Anticommuting sets for the transverse-field Ising model on an infinite decorated chain of three sites per cell

Each site has a spin ½ with Pauli matrices X, Y, Z, and a string is a product of these. H is the sum of h over all shifts of the site numbers by multiples of 3. Enclose the ground-state energy per cell, e₀, for
  (a) h = Z₁Z₃ + Z₁Z₄ + Z₂Z₃ + Z₂Z₄ − 2Z₃Z₄ + Z₃Z₆ − X₁ − 3X₂ − 3X₃
  (b) h = Z₁Z₃ − Z₁Z₄ + Z₂Z₃ + Z₂Z₄ + Z₃Z₄ − Z₃Z₆ − 5X₁ − 5X₂ − 5X₃
  (c) h = −3Z₁Z₃ − 3Z₁Z₄ − 2Z₂Z₃ − 2Z₂Z₄ − 2Z₃Z₄ − 3Z₃Z₆ − 2X₁ − X₂ − 2X₃

Bounds are rounded outwards (lower ones down, upper ones up). Percentages come from the rounded numbers as printed.

(a) Giving each term its own lowest eigenvalue, e₀ ≥ −14. After averaging the state over shifts, a string and its shifts have the same mean. These terms anticommute:
  Z₁Z₃ with X₁, X₃
  Z₁Z₄ with X₁, X₄
  Z₂Z₃ with X₂, X₃
  Z₂Z₄ with X₂, X₄
  Z₃Z₄ with X₃, X₄
  Z₃Z₆ with X₃, X₆
A sum Σ aP of mutually anticommuting strings squares to Σ a², so it is at least −√(Σ a²). Splitting the terms into such groups,
  −X₁ + Z₁Z₃ ≥ −√(1 + 1) = −√2
  −3X₂ + Z₂Z₃ ≥ −√(9 + 1) = −√10
  −3X₃ − 2Z₃Z₄ ≥ −√(9 + 4) = −√13
  Z₁Z₄ + Z₂Z₄ + Z₃Z₆ ≥ −3 (term by term)
and e₀ ≥ −3 − √2 − √10 − √13 ≥ −11.1821.

Putting a = ⟨P⟩ gives Σ⟨P⟩² ≤ 1 on any such set. These inequalities can be added with weights, even where the sets overlap. The weighted sets
  1 × {Z₁Z₃, X₁}
  2 × {Z₁Z₃, X₃}
  4 × {Z₂Z₃, X₂}
  3 × {Z₁Z₄, X₁}
  4 × {Z₂Z₄, X₂}
  6 × {Z₃Z₄, X₃}
  3 × {Z₃Z₆, X₃}
add up to 3⟨Z₁Z₃⟩² + 3⟨Z₁Z₄⟩² + 4⟨Z₂Z₃⟩² + 4⟨Z₂Z₄⟩² + 6⟨Z₃Z₄⟩² + 3⟨Z₃Z₆⟩² + 4⟨X₁⟩² + 8⟨X₂⟩² + 11⟨X₃⟩² ≤ 23. By Cauchy–Schwarz, with each squared coupling divided by its coefficient in that sum,
  ⟨h⟩² ≤ 23·(1/3 + 1/3 + 1/4 + 1/4 + 4/6 + 1/3 + 1/4 + 9/8 + 9/11) = 26473/264,
so e₀ ≥ −10.0139.

For an upper bound, start from the uniform mixture with X₂ = X₃ = 1, Z₁Z₄ = −1, repeated every three sites. With c = cos θ and s = sin θ, U = exp(iθG/2) has U†PU = cP + i·sPG if P anticommutes with G. Apply U, with all its repeats, in turn for
  G = Y₃Z₄, c₁ = 3/5, s₁ = 4/5
  G = Y₂Z₄, c₂ = 15/17, s₂ = −8/17
Only products of the fixed strings have nonzero means in the starting state, so ⟨Z₁Z₃⟩ = −s₁ = −4/5, ⟨Z₁Z₄⟩ = −1, ⟨Z₂Z₃⟩ = s₁s₂ = −32/85, ⟨Z₂Z₄⟩ = s₂ = −8/17, ⟨Z₃Z₄⟩ = s₁ = 4/5, ⟨Z₃Z₆⟩ = −s₁² = −16/25, ⟨X₁⟩ = 0, ⟨X₂⟩ = c₂ = 15/17, ⟨X₃⟩ = c₁ = 3/5. This gives ⟨h⟩ = −4/5 − 1 − 32/85 − 8/17 − 2·(4/5) − 16/25 − 3·(15/17) − 3·(3/5) = −3967/425 ≤ −9.3341.

Hence −10.0139 ≤ e₀ ≤ −9.3341, a gap of 7.3% of the trial energy's depth below the spectrum's mean (at 0). A ring of 12 sites gives −9.500 (uncertified).

(b) Term by term, e₀ ≥ −21. Grouping the terms,
  −5X₁ + Z₁Z₃ ≥ −√(25 + 1) = −√26
  −5X₂ + Z₂Z₃ ≥ −√(25 + 1) = −√26
  −5X₃ + Z₃Z₄ ≥ −√(25 + 1) = −√26
  −Z₁Z₄ + Z₂Z₄ − Z₃Z₆ ≥ −3 (term by term)
and e₀ ≥ −3 − 3√26 ≥ −18.2971.

The weighted sets
  1 × {Z₁Z₃, X₁}
  1 × {Z₂Z₃, X₂}
  1 × {Z₁Z₄, X₁}
  1 × {Z₂Z₄, X₂}
  1 × {Z₃Z₄, X₃}
  1 × {Z₃Z₆, X₃}
add up to ⟨Z₁Z₃⟩² + ⟨Z₁Z₄⟩² + ⟨Z₂Z₃⟩² + ⟨Z₂Z₄⟩² + ⟨Z₃Z₄⟩² + ⟨Z₃Z₆⟩² + 2⟨X₁⟩² + 2⟨X₂⟩² + 2⟨X₃⟩² ≤ 6. By Cauchy–Schwarz,
  ⟨h⟩² ≤ 6·(1 + 1 + 1 + 1 + 1 + 1 + 25/2 + 25/2 + 25/2) = 261,
so e₀ ≥ −3√29 ≥ −16.1555.

For an upper bound, take the state (unnormalized, with Z = 1 on ↑), repeated every three sites:
  4|↑↑↑⟩ + 5|↑↑↓⟩ + 5|↑↓↑⟩ + 5|↑↓↓⟩ + 5|↓↑↑⟩ + 5|↓↑↓⟩ + 5|↓↓↑⟩ + 4|↓↓↓⟩ on sites 2, 3 and 4, with ⟨X₂⟩ = ⟨X₃⟩ = ⟨X₄⟩ = 90/91, ⟨Z₃⟩ = ⟨Z₄⟩ = 0, ⟨Z₂Z₃⟩ = ⟨Z₂Z₄⟩ = ⟨Z₃Z₄⟩ = −9/91
A term's mean is the product of its parts' means in the blocks. This gives ⟨h⟩ = −9/91 − 9/91 − 9/91 − 5·(90/91) − 5·(90/91) − 5·(90/91) = −1377/91 ≤ −15.1318.

Hence −16.1555 ≤ e₀ ≤ −15.1318, a gap of 6.8% of the trial energy's depth below the spectrum's mean (at 0). A ring of 12 sites gives −15.325.

(c) Term by term, e₀ ≥ −20. Grouping the terms,
  −2X₁ − 3Z₁Z₃ ≥ −√(4 + 9) = −√13
  −X₂ − 2Z₂Z₃ ≥ −√(1 + 4) = −√5
  −2X₃ − 3Z₃Z₆ ≥ −√(4 + 9) = −√13
  −3Z₁Z₄ − 2Z₂Z₄ − 2Z₃Z₄ ≥ −7 (term by term)
and e₀ ≥ −7 − √5 − 2√13 ≥ −16.4472.

The weighted sets
  3 × {Z₁Z₃, X₁}
  1 × {Z₂Z₃, X₂}
  1 × {Z₂Z₃, X₃}
  3 × {Z₁Z₄, X₁}
  2 × {Z₂Z₄, X₂}
  2 × {Z₃Z₄, X₃}
  3 × {Z₃Z₆, X₃}
add up to 3⟨Z₁Z₃⟩² + 3⟨Z₁Z₄⟩² + 2⟨Z₂Z₃⟩² + 2⟨Z₂Z₄⟩² + 2⟨Z₃Z₄⟩² + 3⟨Z₃Z₆⟩² + 6⟨X₁⟩² + 3⟨X₂⟩² + 6⟨X₃⟩² ≤ 15. By Cauchy–Schwarz,
  ⟨h⟩² ≤ 15·(9/3 + 9/3 + 4/2 + 4/2 + 4/2 + 9/3 + 4/6 + 1/3 + 4/6) = 250,
so e₀ ≥ −5√10 ≥ −15.8114.

For an upper bound, take the state, repeated every three sites:
  |↑↓↓⟩ + |↓↑↓⟩ + |↓↓↑⟩ + 7|↓↓↓⟩ on sites 2, 4 and 6, with ⟨X₂⟩ = ⟨X₄⟩ = ⟨X₆⟩ = 7/26, ⟨Z₂⟩ = ⟨Z₄⟩ = ⟨Z₆⟩ = −25/26, ⟨Z₂Z₄⟩ = ⟨Z₄Z₆⟩ = 12/13
This gives ⟨h⟩ = −3·(12/13) − 3·(−25/26)·(−25/26) − 2·(−25/26)·(−25/26) − 2·(12/13) − 2·(−25/26)·(−25/26) − 3·(−25/26)·(−25/26) − 2·(7/26) − 7/26 − 2·(7/26) = −2570/169 ≤ −15.2071.

Hence −15.8114 ≤ e₀ ≤ −15.2071, a gap of 4.0% of the trial energy's depth below the spectrum's mean (at 0). A ring of 12 sites gives −15.433.